A sum of squares for six Pauli strings on five qubits

Each site has a spin ½ with Pauli matrices X, Y, Z, and a string is a product of these. Enclose the lowest eigenvalue E₀ of
  (a) H = 2Z₁ − Z₁X₄ + 2Y₁X₃X₅ + 3X₂X₃Z₄ + 2X₃Z₄Z₅ + X₃Y₄Z₅
  (b) H = −Z₁ + Z₁X₄ + Y₁X₃X₅ + 2X₂X₃Z₄ − X₃Z₄Z₅ − 2X₃Y₄Z₅
  (c) H = 2Z₁ + 2Z₁X₄ + 3Y₁X₃X₅ + X₂X₃Z₄ − X₃Z₄Z₅ + X₃Y₄Z₅

Bounds are rounded outwards (lower ones down, upper ones up). Unless stated otherwise, percentages come from the rounded numbers as printed.

(a) Giving each term its own lowest eigenvalue, E₀ ≥ −11. The aim is to write the energy as a constant plus squares A†A, whose means cannot be negative. In A†A, two strings with real coefficients leave a cross term only if they commute, and a relative factor i reverses that. Take
  A₁ = 1 − 6Z₁X₄ + 3iZ₁X₂X₃Y₄ + iX₁X₃X₄X₅ − iZ₁X₃Z₄Z₅ + 2iZ₁X₃Y₄Z₅
    A₁†A₁ = 52 − 12Z₁X₄ + 36X₂X₃Z₄ + 12Y₁X₃X₅ + 12X₃Y₄Z₅ + 24X₃Z₄Z₅ + 6Y₁X₂Z₄X₅ + 12X₂Z₅
  A₂ = 6 + 4Z₁ + 2Y₁X₃X₅ − 2X₂Z₅ − Y₁X₂Z₄X₅
    A₂² = 61 + 48Z₁ + 24Y₁X₃X₅ − 24X₂Z₅ − 12Y₁X₂Z₄X₅ − 16Z₁X₂Z₅ − 4X₂X₃Z₄
Let W = 2A₁†A₁ + A₂², and compare it with the energy term by term:
operator | coefficient in W | in 24H
Z₁ | 48 | 48
Z₁X₄ | 2·(−12) = −24 | −24
Y₁X₃X₅ | 2·12 + 24 = 48 | 48
X₂X₃Z₄ | 2·36 − 4 = 68 | 72
X₃Z₄Z₅ | 2·24 = 48 | 48
X₃Y₄Z₅ | 2·12 = 24 | 24
Y₁X₂Z₄X₅ | 2·6 − 12 = 0 | 0
X₂Z₅ | 2·12 − 24 = 0 | 0
Z₁X₂Z₅ | −16 | 0
1 | 2·52 + 61 = 165 | 0
So 24H = W − 165 + 4X₂X₃Z₄ + 16Z₁X₂Z₅. As ⟨W⟩ ≥ 0 and no string's mean exceeds 1 in size, E₀ ≥ (−165 − 4 − 16)/24 = −185/24 ≥ −7.7084.

For an upper bound, start from the uniform mixture with Z₁ = X₂X₃Z₄ = X₃Z₄Z₅ = −1. With c = cos θ and s = sin θ, U = exp(iθG/2) has U†PU = cP + i·sPG if P anticommutes with G. Apply U in turn for
  G = Y₁Z₄Y₅, c₁ = 15/17, s₁ = −8/17
  G = X₂X₄Z₅, c₂ = 40/41, s₂ = 9/41
  G = Z₁X₂X₃Y₄, c₃ = 40/41, s₃ = 9/41
Only products of the fixed strings have nonzero means in the starting state, so ⟨Z₁⟩ = −c₁ = −15/17, ⟨Z₁X₄⟩ = c₂s₃ = 360/1681, ⟨Y₁X₃X₅⟩ = s₁c₂c₃ = −12800/28577, ⟨X₂X₃Z₄⟩ = −c₂c₃ = −1600/1681, ⟨X₃Z₄Z₅⟩ = −c₁c₂c₃ = −24000/28577, ⟨X₃Y₄Z₅⟩ = −s₂ = −9/41. This gives ⟨H⟩ = 2·(−15/17) − 360/1681 + 2·(−12800/28577) + 3·(−1600/1681) + 2·(−24000/28577) − 9/41 ≤ −7.6293.

Hence −7.7084 ≤ E₀ ≤ −7.6293, a gap of 1.0% of the trial energy's depth below the spectrum's mean (at 0). Numerically (uncertified) E₀ ≈ −7.6506, so the lower bound has 73% of the slack. Of the unrounded lower bound's slack in the ground state, in shares rounded to add up, the squares in turn hold 52%, 39%, and the leftover terms 9%.

(b) Term by term, E₀ ≥ −8. Take
  A₁ = 1 + 4Z₁X₄ − 2iZ₁X₂X₃Y₄ − iX₁X₃X₄X₅ − 2iZ₁X₃Z₄Z₅ + iZ₁X₃Y₄Z₅
    A₁†A₁ = 27 + 8Z₁X₄ + 16X₂X₃Z₄ + 8Y₁X₃X₅ − 16X₃Y₄Z₅ − 8X₃Z₄Z₅ + 4Y₁X₂Z₄X₅ − 4X₂Z₅
  A₂ = 3 − 2Z₁ + X₂Z₅ − Y₁X₂Z₄X₅
    A₂² = 15 − 12Z₁ + 6X₂Z₅ − 6Y₁X₂Z₄X₅ − 4Z₁X₂Z₅
Let W = 3A₁†A₁ + 2A₂²:
operator | in W | in 24H
Z₁ | 2·(−12) = −24 | −24
Z₁X₄ | 3·8 = 24 | 24
Y₁X₃X₅ | 3·8 = 24 | 24
X₂X₃Z₄ | 3·16 = 48 | 48
X₃Z₄Z₅ | 3·(−8) = −24 | −24
X₃Y₄Z₅ | 3·(−16) = −48 | −48
Y₁X₂Z₄X₅ | 3·4 + 2·(−6) = 0 | 0
X₂Z₅ | 3·(−4) + 2·6 = 0 | 0
Z₁X₂Z₅ | 2·(−4) = −8 | 0
1 | 3·27 + 2·15 = 111 | 0
So 24H = W − 111 + 8Z₁X₂Z₅. Thus E₀ ≥ (−111 − 8)/24 = −119/24 ≥ −4.9584.

For an upper bound, take these blocks side by side (unnormalized, with Z = 1 on ↑):
  6|↑↑⟩ − i|↓↓⟩ on sites 1 and 5, with ⟨Z₁⟩ = ⟨Z₅⟩ = 35/37, ⟨Y₁X₅⟩ = −12/37
  |↑⟩ − |↓⟩ on site 2, with ⟨X₂⟩ = −1
  7|↑↑⟩ + (−1 + 2i)|↑↓⟩ + 7|↓↑⟩ + (−1 + 2i)|↓↓⟩ on sites 3 and 4, with ⟨X₃⟩ = 1, ⟨X₄⟩ = −7/27, ⟨X₃Y₄⟩ = 14/27, ⟨X₃Z₄⟩ = 22/27
A term's mean is the product of its parts' means in the blocks. This gives ⟨H⟩ = −35/37 + (35/37)·(−7/27) − 12/37 + 2·(−1)·(22/27) − (22/27)·(35/37) − 2·(14/27)·(35/37) = −4892/999 ≤ −4.8968.

Hence −4.9584 ≤ E₀ ≤ −4.8968, a gap of 1.3% of the trial energy's depth below the spectrum's mean (at 0). Numerically E₀ ≈ −4.9277, so the upper bound has 50% of the slack. The squares hold 63%, 37%, and the leftover terms 0%.

(c) Term by term, E₀ ≥ −10. Take
  A₁ = 10 + 8Z₁ + 4Y₁X₃X₅ + X₂Z₅ − 2Y₁X₂Z₄X₅
    A₁² = 185 + 160Z₁ + 80Y₁X₃X₅ + 20X₂Z₅ − 40Y₁X₂Z₄X₅ + 16Z₁X₂Z₅ − 16X₂X₃Z₄
  A₂ = 1 + 4X₃Y₄Z₅ − iX₄ + iX₂X₄Z₅ + 2iY₁Y₄Y₅ − 2iZ₁X₃Z₄Z₅
    A₂†A₂ = 27 + 8X₃Y₄Z₅ − 8X₃Z₄Z₅ + 8X₂X₃Z₄ + 16Y₁X₃X₅ + 16Z₁X₄ − 2X₂Z₅ + 4Y₁X₂Z₄X₅
Let W = A₁² + 10A₂†A₂:
operator | in W | in 80H
Z₁ | 160 | 160
Z₁X₄ | 10·16 = 160 | 160
Y₁X₃X₅ | 80 + 10·16 = 240 | 240
X₂X₃Z₄ | −16 + 10·8 = 64 | 80
X₃Z₄Z₅ | 10·(−8) = −80 | −80
X₃Y₄Z₅ | 10·8 = 80 | 80
X₂Z₅ | 20 + 10·(−2) = 0 | 0
Y₁X₂Z₄X₅ | −40 + 10·4 = 0 | 0
Z₁X₂Z₅ | 16 | 0
1 | 185 + 10·27 = 455 | 0
So 80H = W − 455 + 16X₂X₃Z₄ − 16Z₁X₂Z₅. Thus E₀ ≥ (−455 − 16 − 16)/80 = −6.0875.

For an upper bound, take these blocks side by side:
  i|↑↑⟩ + 3|↓↓⟩ on sites 1 and 5, with ⟨Z₁⟩ = ⟨Z₅⟩ = −4/5, ⟨Y₁X₅⟩ = −3/5
  |↑⟩ + |↓⟩ on site 2, with ⟨X₂⟩ = 1
  (2 − i)|↑↑⟩ + 5|↑↓⟩ + (2 − i)|↓↑⟩ + 5|↓↓⟩ on sites 3 and 4, with ⟨X₃⟩ = 1, ⟨X₄⟩ = 2/3, ⟨X₃Y₄⟩ = 1/3, ⟨X₃Z₄⟩ = −2/3
This gives ⟨H⟩ = 2·(−4/5) + 2·(−4/5)·(2/3) + 3·(−3/5) − 2/3 − (−2/3)·(−4/5) + (1/3)·(−4/5) = −89/15 ≤ −5.9333.

Hence −6.0875 ≤ E₀ ≤ −5.9333, a gap of 2.6% of the trial energy's depth below the spectrum's mean (at 0). Numerically E₀ ≈ −5.9780, so the lower bound has 71% of the slack. The squares hold 20%, 34%, and the leftover terms 46%.